The vorticity at which a superconducting ring nucleates in a uniform field

The linearized Ginzburg–Landau operator H = (−i∇ − A)² − 6r² acts on the continuum ring 2/3 < r < 1, with ψ = 0 at r = 2/3 and ∂ψ/∂r = 0 at r = 1. The field is B = 14, in the hole too, plus a line of 2/3 flux quanta at the centre, so A_φ = (2/3)/r + 7r. Which angular factor e^(imφ) has the lowest level E, and what is E?

Bounds are rounded outwards (lower ones down, upper ones up). Gaps come from the printed numbers.

The enclosed flux is Φ = 2/3 + 7r² quanta, and sector m has the potential (m − Φ)²/r² − 6r². Since 34/9 ≤ Φ ≤ 23/3, any m < 3 or m > 8 has a higher potential everywhere than the nearer of those two, and can't be lowest. Put r = 2/3 + (1/3)x and call the radial function f(x). For f > 0 obeying the boundary conditions, a sector's lowest level lies within the range of Hf/f (Barta). When its numerator and denominator are expanded in x^j(1 − x)^(n − j), with n the larger degree, Hf/f is a weighted mean of the ratios of their coefficients. Numerical solutions suggest separating the sectors at 15.2.

m = 6: Hf = [−(324 + 324x + 81x²)f″ − (162 + 81x)f′ + (304 − 1312x + 360x² + 344x³ + 43x⁴)f]/(36 + 36x + 9x²), with f′(1) = 0.
  f = x(28 − 7x − x² − 11x³ + 9x⁴ − 2x⁵), f′ = 28 − 14x − 3x² − 44x³ + 45x⁴ − 12x⁵,
  Hf/f = (14992 + 8602x + 11265x² − 26834x³ + 18763x⁴ − 11189x⁵ + 2037x⁶ + 1903x⁷ − 301x⁸ − 86x⁹)/(1008 + 756x − 36x² − 495x³ − 81x⁴ + 153x⁵ + 9x⁶ − 18x⁷).
The ratios are 14992/1008 ≈ 14.87, 143530/9828 ≈ 14.60, 619793/42300 ≈ 14.65, 1552205/105093 ≈ 14.77, 2465028/165537 ≈ 14.89, 2565523/170991 ≈ 15.00, 1743546/115659 ≈ 15.07, 743133/49392 ≈ 15.05, 180270/12096 ≈ 14.90, 19152/1296 ≈ 14.78, all below 15.2.

m = 3: Hf = [−(324 + 324x + 81x²)f″ − (162 + 81x)f′ − (47 − 200x − 738x² − 344x³ − 43x⁴)f]/(36 + 36x + 9x²).
  f = x(4 − x − 2x² + x³), f′ = 4 − 2x − 6x² + 4x³,
  Hf/f = (4348 + 2143x − 232x² − 1105x³ − 1448x⁴ + 7x⁵ + 258x⁶ + 43x⁷)/(144 + 108x − 72x² − 45x³ + 18x⁴ + 9x⁵).
The ratios are 4348/144 ≈ 30.19, 32579/1116 ≈ 29.19, 103934/3600 ≈ 28.87, 182060/6255 ≈ 29.11, 186852/6318 ≈ 29.57, 110166/3717 ≈ 29.64, 33642/1188 ≈ 28.32, 4014/162 ≈ 24.78, all above 15.2.

m = 4: Hf = [−(324 + 324x + 81x²)f″ − (162 + 81x)f′ − (92 + 304x − 612x² − 344x³ − 43x⁴)f]/(36 + 36x + 9x²).
  f = x(4 − x − 2x² + x³), f′ = 4 − 2x − 6x² + 4x³,
  Hf/f = (4168 + 172x − 142x² − 16x³ − 1700x⁴ − 119x⁵ + 258x⁶ + 43x⁷)/(144 + 108x − 72x² − 45x³ + 18x⁴ + 9x⁵).
The ratios are 4168/144 ≈ 28.94, 29348/1116 ≈ 26.30, 88418/3600 ≈ 24.56, 147734/6255 ≈ 23.62, 146136/6318 ≈ 23.13, 83373/3717 ≈ 22.43, 24354/1188 ≈ 20.50, 2664/162 ≈ 16.44, all above 15.2.

m = 5: Hf = [−(324 + 324x + 81x²)f″ − (162 + 81x)f′ + (25 − 808x + 486x² + 344x³ + 43x⁴)f]/(36 + 36x + 9x²).
  f = x(24 − 6x − 8x² + 3x³), f′ = 24 − 12x − 24x² + 12x³,
  Hf/f = (20040 − 9822x + 8536x² + 7991x³ − 7344x⁴ − 1552x⁵ + 688x⁶ + 129x⁷)/(864 + 648x − 288x² − 234x³ + 36x⁴ + 27x⁵).
The ratios are 20040/864 ≈ 23.19, 130458/6696 ≈ 19.48, 370444/21744 ≈ 17.04, 604741/38286 ≈ 15.80, 614940/39420 ≈ 15.60, 383232/23715 ≈ 16.16, 131544/7722 ≈ 17.03, 18666/1053 ≈ 17.73, all above 15.2.

m = 7: Hf = [−(324 + 324x + 81x²)f″ − (162 + 81x)f′ + (745 − 1816x + 234x² + 344x³ + 43x⁴)f]/(36 + 36x + 9x²).
  f = x(48 − 12x + 8x² − 31x³ + 20x⁴ − 4x⁵), f′ = 48 − 24x + 24x² − 124x³ + 100x⁴ − 24x⁵,
  Hf/f = (27984 + 8868x + 44168x² − 90663x³ + 73272x⁴ − 32654x⁵ + 1624x⁶ + 4611x⁷ − 516x⁸ − 172x⁹)/(1728 + 1296x + 288x² − 936x³ − 324x⁴ + 297x⁵ + 36x⁶ − 36x⁷).
The ratios are 27984/1728 ≈ 16.19, 260724/16848 ≈ 15.48, 1122536/72864 ≈ 15.41, 2817473/182520 ≈ 15.44, 4479414/290412 ≈ 15.42, 4666385/303165 ≈ 15.39, 3183612/207072 ≈ 15.37, 1369590/89118 ≈ 15.37, 337320/21924 ≈ 15.39, 36522/2349 ≈ 15.55, all above 15.2.

m = 8: Hf = [−(324 + 324x + 81x²)f″ − (162 + 81x)f′ + (1348 − 2320x + 108x² + 344x³ + 43x⁴)f]/(36 + 36x + 9x²).
  f = x(8 − 2x + 2x² − 5x³ + 2x⁴), f′ = 8 − 4x + 6x² − 20x³ + 10x⁴,
  Hf/f = (8192 − 6028x + 16462x² − 16944x³ + 10118x⁴ − 4578x⁵ − 1418x⁶ + 473x⁷ + 86x⁸)/(288 + 216x + 72x² − 126x³ − 90x⁴ + 27x⁵ + 18x⁶).
The ratios are 8192/288 ≈ 28.44, 59508/2520 ≈ 23.61, 203642/9648 ≈ 21.11, 413992/20970 ≈ 19.74, 534788/28080 ≈ 19.05, 443466/23535 ≈ 18.84, 225834/11979 ≈ 18.85, 61767/3375 ≈ 18.30, 6363/405 ≈ 15.71, all above 15.2.

So the ground state has m = 6. Polynomials fitted to flatten Hf/f about the numerical energies, checked exactly, for it and for m = 7, which lies about 0.512 higher:
degree | E ≥ | E ≤ | m = 7 level ≥ | ≤ | E's gap/splitting | seconds
3 | 12.3 | 22.0 | 13 | 35 | 19 | 0.009
4 | 11.8 | 20.8 | 10 | 25 | 18 | 0.02
6 | 14.86 | 14.97 | 15.33 | 15.53 | 0.21 | 0.02
8 | 14.9109 | 14.9188 | 15.418 | 15.436 | 0.015 | 0.03
11 | 14.914755 | 14.914785 | 15.427030 | 15.427103 | 5.9e-5 | 0.04
15 | 14.914769593 | 14.914769609 | 15.427066100 | 15.427066144 | 3.1e-8 | 0.07

The candidate sectors' lowest levels are about 28.117 (m = 3), 21.236 (m = 4), 16.843 (m = 5), 14.915 (m = 6), 15.427 (m = 7) and 18.351 (m = 8).

The lowest sector as B is scaled, with the flux line fixed:
factor | m | lower | upper
0.3 | 2 | 14.1036 | 14.1037
0.55 | 4 | 14.2260 | 14.2261
0.85 | 5 | 14.7922 | 14.7923
1 | 6 | 14.9147 | 14.9148
1.1 | 7 | 15.0377 | 15.0378